Two-photon Rabi model: which of two sectors lies lower

A doublet (σz = ±1, σ₊ = σ₋† = |↑⟩⟨↓|) couples to an untruncated oscillator a. In units of a's quantum,
H = a†a + 0.1σz + 0.2(a² + a†²)(σ₊ + σ₋).
E₁ is the lowest energy among the states that H connects to |0,↓⟩ (no quanta), and E₂ the same for |0,↑⟩. Enclose E₂ − E₁.

Bounds are rounded outwards (lower ones down, upper ones up), and pivots are rounded down. Gaps come from the printed numbers.

First sector. a²σ₊ annihilates |0,↓⟩, and a†²σ₊ and a†²σ₋ alternately generate |0,↓⟩, |2,↑⟩, |4,↓⟩, |6,↑⟩, |8,↓⟩, …. In this chain d(n) = ⟨n|H|n⟩ and β(n) = ⟨n−1|H|n⟩², counting sites from 0.
|4j,↓⟩: d(2j) = 4j − 0.1, β(2j) = 0.04(4j)(4j−1).
|4j+2,↑⟩: d(2j+1) = (4j+2) + 0.1 = 4j + 2.1, β(2j+1) = 0.04(4j+2)(4j+1).
Thus d = −0.1, 2.1, 3.9, 6.1, 7.9, 10.1, 11.9, 14.1, … and β = 0, 0.08, 0.48, 1.2, 2.24, 3.6, 5.28, 7.28, ….

Second sector. a²σ₋ annihilates |0,↑⟩, and a†²σ₋ and a†²σ₊ alternately generate |0,↑⟩, |2,↓⟩, |4,↑⟩, |6,↓⟩, |8,↑⟩, ….
|4j,↑⟩: d(2j) = 4j + 0.1, β(2j) = 0.04(4j)(4j−1).
|4j+2,↓⟩: d(2j+1) = (4j+2) − 0.1 = 4j + 1.9, β(2j+1) = 0.04(4j+2)(4j+1).
Thus d = 0.1, 1.9, 4.1, 5.9, 8.1, 9.9, 12.1, 13.9, … and β = 0, 0.08, 0.48, 1.2, 2.24, 3.6, 5.28, 7.28, ….

In the first sector, ψ = (50, −7, 1) has Σψ² = 2550 and Σdψ² = −250 + 102.9 + 3.9 = −143.2, and the links subtract 2(350√0.08 + 7√0.48) ≥ 207.6, so ⟨H⟩ ≤ (−143.2 − 207.6)/2550 ≤ −0.137. For any weight q > 0, a link can lower the energy by at most qψ(n)² + (β/q)ψ(n−1)², by a completed square. So H ≥ diag R, with R(n) = d(n) − q(n) − β(n+1)/q(n+1) and q(0) = 0. In the second sector, q(2j) = 0.8(4j) and q(2j+1) = 0.8(4j+2) give
R(2j) = 4j + 0.1 − 0.8(4j) − 0.05(4j+1) = 0.6j + 0.05,
R(2j+1) = 4j + 1.9 − 0.8(4j+2) − 0.05(4j+3) = 0.6j + 0.15.
Beyond site 3, R(n) ≥ R(4) = 1.25 ≥ x = 0.052, so there the pivots of H − x, eliminated inwards by p(n) = d(n) − x − β(n+1)/p(n+1), are at least q(n). From q(4) = 6.4, rounding down:
p(3): 5.848 − 2.24/6.4 → 5.498
p(2): 4.048 − 1.2/5.498 → 3.829
p(1): 1.848 − 0.48/3.829 → 1.722
p(0): 0.048 − 0.08/1.722 → 0.001
All are positive, so E₂ ≥ 0.052 > −0.137 ≥ E₁.

Conversely, for E₂, ψ = (50, −8, 1) has Σψ² = 2565 and Σdψ² = 250 + 121.6 + 4.1 = 375.7, and the links subtract 2(400√0.08 + 8√0.48) ≥ 237.3, so ⟨H⟩ ≤ (375.7 − 237.3)/2565 ≤ 0.054. For E₁, q(2j) = 0.8(4j) and q(2j+1) = 0.8(4j+2) give
R(2j) = 4j − 0.1 − 0.8(4j) − 0.05(4j+1) = 0.6j − 0.15,
R(2j+1) = 4j + 2.1 − 0.8(4j+2) − 0.05(4j+3) = 0.6j + 0.35.
Beyond site 3, R(n) ≥ R(4) = 1.05 ≥ x = −0.139, and from q(4) = 6.4:
p(3): 6.239 − 2.24/6.4 → 5.889
p(2): 4.039 − 1.2/5.889 → 3.835
p(1): 2.239 − 0.48/3.835 → 2.113
p(0): 0.039 − 0.08/2.113 → 0.001
Hence 0.189 ≤ E₂ − E₁ ≤ 0.054 + 0.139 = 0.193.

With more digits, and the two gaps' sum relative to the splitting of about 0.191:
last site kept | E₁ | E₂ | both gaps/splitting | decided | time
1 | [−0.1384, −0.1357] | [0.0528, 0.0567] | 0.035 | yes | 6 ms
2 | [−0.13790, −0.13775] | [0.05349, 0.05370] | 0.0019 | yes | 7 ms
3 | [−0.1378668, −0.1378601] | [0.053517, 0.053530] | 1.0e-4 | yes | 5 ms
So 0.191377 ≤ E₂ − E₁ ≤ 0.191397 from the last row, against 0.2 without the coupling. The last row's upper states have ⟨a†a⟩ ≈ 0.0376 and ⟨σz⟩ ≈ −0.965, against ⟨a†a⟩ ≈ 0.0561 and ⟨σz⟩ ≈ 0.947 (uncertified).

With the couplings scaled by λ:
λ | E₂ − E₁
0.25 | [0.199, 0.200]
0.5 | [0.197, 0.198]
0.75 | [0.195, 0.196]
1 | [0.191, 0.192]
1.25 | [0.185, 0.186]
1.5 | [0.178, 0.179]
2 | [0.154, 0.155]